A stack of three layers of electrons

Fermions with the Coulomb interaction fill parallel planes, each with density 1/(πr_s²) and a neutralizing background in that plane, with no tunnelling. In Hartree units, we bound the ground-state energy per particle, ε, for d = 5, 10 and 20.

Layer | Height z | Charge | r_s | Flavours | Principal masses
1 | 0 | −1 | 10 | 1 | 1
2 | d | −1 | 6 | 2 | 0.5, 2
3 | 3d | −1 | 8 | 2 | 1

Bounds on ε are rounded outwards (lower ones down, upper ones up). Gaps and the trial's gain come from the printed numbers.

A layer with ν flavours has kinetic energy at least t = 1/(ν m r_s²), and its Fermi sea has the exchange energy −8/(3π√ν r_s), with m the masses' geometric mean and exchange reduced by the ellipse. From above, each layer is independently a sea, a polarized sea or a crystal (a polarized determinant of Gaussians on a triangular lattice). Let x be its share of the particles.

Layer | Share x | t | Exchange | Best state | Kinetic | Potential
1 | 144/769 | 0.0100 | −0.0849 | crystal | 0.0173 | −0.0974
2 | 400/769 | 0.0139 | −0.0971 | polarized | 0.0278 | −0.1373
3 | 225/769 | 0.00781 | −0.0750 | crystal | 0.0224 | −0.1179
So Σxt = 0.0114 and ε ≤ −0.099.

From below (Onsager, Lieb–Narnhofer), smear each charge of layer i, and its background, over a ball of radius Rᵢ, and let zᵢⱼ be the layers' distances. By Newton's theorem that can only lower repulsion. The smeared energy is positive, once the self-energies 3x/(5R) are added. A sheet's potential is −2πn|z|, so unsmearing the backgrounds costs xᵢ⟨|zᵢⱼ + h − h′| − zᵢⱼ⟩/r_s,j² for each ordered pair of layers, h and h′ being heights in their balls. Within a layer that's 18xR/(35r_s²). For hollow shells 3/5 and 18/35 become 1/2 and 2/3.

d = 5 | 1 | 2 | 3
R | 6.9 | 5.9 | 8.2
R/r_s | 0.69 | 0.98 | 1.0
self-energy | 0.0163 | 0.0529 | 0.0214
own background | 0.0066 | 0.0438 | 0.0193
The overlap 1–2 (6.9 + 5.9 > 5) costs 0.0043 and 2–3 (5.9 + 8.2 > 10) costs 0.0002. The remaining overlap 1–3 costs less than 0.0001. So ε ≥ 0.0114 − 0.0906 − 0.0697 − 0.0046, which certifies −0.154.

d = 10 | 1 | 2 | 3
R | 9.4 | 6.4 | 8.6
R/r_s | 0.94 | 1.1 | 1.1
self-energy | 0.0120 | 0.0488 | 0.0204
own background | 0.0091 | 0.0476 | 0.0202
The overlap 1–2 (9.4 + 6.4 > 10) costs 0.0005. So ε ≥ 0.0114 − 0.0812 − 0.0769 − 0.0005, which certifies −0.148.

d = 20 | 1 | 2 | 3
R | 10.8 | 6.5 | 8.6
R/r_s | 1.1 | 1.1 | 1.1
self-energy | 0.0104 | 0.0480 | 0.0204
own background | 0.0104 | 0.0483 | 0.0202
No two layers' balls overlap. So ε ≥ 0.0114 − 0.0788 − 0.0789, which certifies −0.147.

ε ≥ | d = 5 | d = 10 | d = 20
equal shells | −0.163 (R = 5.3) | −0.156 (R = 5.9) | −0.156 (R = 6)
unequal shells | −0.161 | −0.154 | −0.153
unequal balls | −0.154 | −0.148 | −0.147
best gap/0.110, the trial's gain over Σxt | 50% | 45% | 44%